The one-dimensional soft-Coulomb model of H₄²⁺

Two electrons on a continuous line repel by w(r) = 1/√(r² + 0.5625), in atomic units. Fixed nuclei of charges 1, 1, 1 and 1 at x = −3.75, −2.25, −0.25 and 3.75 attract each with v(x) = −1/√((x + 3.75)² + 0.5625) − 1/√((x + 2.25)² + 0.5625) − 1/√((x + 0.25)² + 0.5625) − 1/√((x − 3.75)² + 0.5625). E is the lowest singlet, and E′ the lowest triplet. Nuclear repulsion is not included.

Bounds, including those on v, orbital energies and Onsager's cost, are rounded outwards (lower ones down, upper ones up). Gaps and the percentage recovered come from the printed numbers.

Cutting the line at ±10 with Neumann conditions can only lower E, and v ≥ −0.463 outside. With one or two electrons out there, their repulsion dropped and the rest bounded as below, the energy is at least −2.241 − 0.463 = −2.704 or −2 × 0.463 = −0.926. So a lower bound for |x| < 10 holds on the whole line, up to −2.704.

At the nuclei, v(−3.75) = −4/3 − 1/√2.8125 − 1/√12.8125 − 1/√56.8125 = −2.342, v(−2.25) = −1/√2.8125 − 4/3 − 1/√4.5625 − 1/√36.5625 = −2.563, v(−0.25) = −1/√12.8125 − 1/√4.5625 − 4/3 − 1/√16.5625 = −2.327 and v(3.75) = −1/√56.8125 − 1/√36.5625 − 1/√16.5625 − 4/3 = −1.877. Inside the cuts, orbitals 1 to 5 have energies of at least −2.241, −1.826, −1.455, −1.323, −0.940. Dropping w gives E ≥ −2 × 2.241 = −4.482.

Onsager: w is positive definite, so the two electrons with countercharges 0.4, 0.7, 0.5 and 0.2 at −3.75, −2.25, −0.25 and 3.75 have energy ≥ 0, self-terms included. In place of their repulsion, v becomes −0.6/√((x + 3.75)² + 0.5625) − 0.3/√((x + 2.25)² + 0.5625) − 0.5/√((x + 0.25)² + 0.5625) − 0.8/√((x − 3.75)² + 0.5625), at a cost of ½(2 + 0.4² + 0.7² + 0.5² + 0.2²)w(0) + 0.28w(1.5) + 0.35w(2) + 0.2w(3.5) + 0.1w(4) + 0.14w(6) + 0.08w(7.5) ≤ 2.406. The new levels inside the cuts give E ≥ −2 × 1.030 − 2.406 = −4.466, recovering 2% of w's effect (about 0.695).

A preliminary trial state gives E ≤ −3.78. Bazley's inequality w ≥ P[P(w + c)⁻¹P]⁻¹P − c holds for any projection P and shift c > 0. If P keeps the orbital products with energy under the cutoff −3.78 + c, all others stay at or above −3.78, and a finite matrix gives the bound. For the orbitals (1,1) alone, ⟨w⟩ ≈ 0.813 would become 1/1.279 − 0.1 ≈ 0.682 at c = 0.1. The cutoff −3.68 keeps (1,1), (1,2) and (1,3), where 1/(w + 0.1) ≈ [[1.279, −0.121, 0.185], [−0.121, 1.333, −0.302], [0.185, −0.302, 3.035]]. From unrounded entries and orbital energies, H becomes [[−3.7864, 0.0624, −0.0422], [0.0624, −3.3934, 0.0731], [−0.0422, 0.0731, −3.4556]], which gives −3.805. The best trial state's main configurations in the first eight orbitals have these uncertified weights.
orbitals | energy | in that matrix's lowest state | in the best trial state
(1,1) | −2 × 2.241 = −4.482 | 0.9454 | 0.8270
(2,2) | −2 × 1.826 = −3.652 | left out | 0.0699
(1,2) | −2.241 − 1.826 = −4.067 | 0.0307 | 0.0351
(1,3) | −2.241 − 1.455 = −3.696 | 0.0239 | 0.0340
(1,4) | −2.241 − 1.323 = −3.564 | left out | 0.0307
(2,3) | −1.826 − 1.455 = −3.281 | left out | 0.0008
(2,5) | −1.826 − 0.940 = −2.766 | left out | 0.0005
all others | – | under 0.0005 | 0.0020

Rayleigh–Ritz with walls at ±10 gives upper bounds, and gaps are relative to w's effect, 0.695.
c | cutoff | Neumann states | lower | upper | gap | time
0.1 | −3.68 | 3 | −3.805 | −3.707 | 14% | 30 ms
0.7 | −3.08 | 8 | −3.7898 | −3.7833 | 0.94% | 30 ms
1.5 | −2.28 | 21 | −3.7879 | −3.7858 | 0.30% | 40 ms
3 | −0.78 | 65 | −3.78728 | −3.78676 | 0.075% | 40 ms
10 | 6.22 | 303 | −3.787120 | −3.787102 | 0.0026% | 0.12 s
Neumann cuts at ±4 give −3.940 inside but only −4.516 outside, and walls there give −3.573. Neumann cuts at ±6 give −3.792 inside and −3.199 outside, and walls there give −3.783. Altogether −3.787120 ≤ E ≤ −3.787102.

The same method encloses the other state.
state | bound without w (inside the cuts) | main orbitals and weight | lower | upper | minus E
lowest triplet | −4.067 | (1,2), 94% | −3.6561555 | −3.6561467 | [0.1309465, 0.1309733]

Moving the four nuclei gives:
spacings | nuclear repulsion | that plus E | E′ − E
0.5, 1, 3 | 3.2940 | [−1.66330, −1.66329] | [0.49376, 0.49378]
1, 1.5, 3.5 | 2.4220 | [−1.87716, −1.87715] | [0.27704, 0.27707]
1.5, 2, 4 | 1.8875908 | [−1.899530, −1.899511] | [0.1309465, 0.1309733]
2, 2.5, 4.5 | 1.5425 | [−1.86179, −1.86178] | [0.05674, 0.05677]
3, 3.5, 5.5 | 1.1296 | [−1.76593, −1.76592] | [0.00948, 0.00950]
So along this path the total has a local minimum between (1, 1.5, 3.5) and (2, 2.5, 4.5).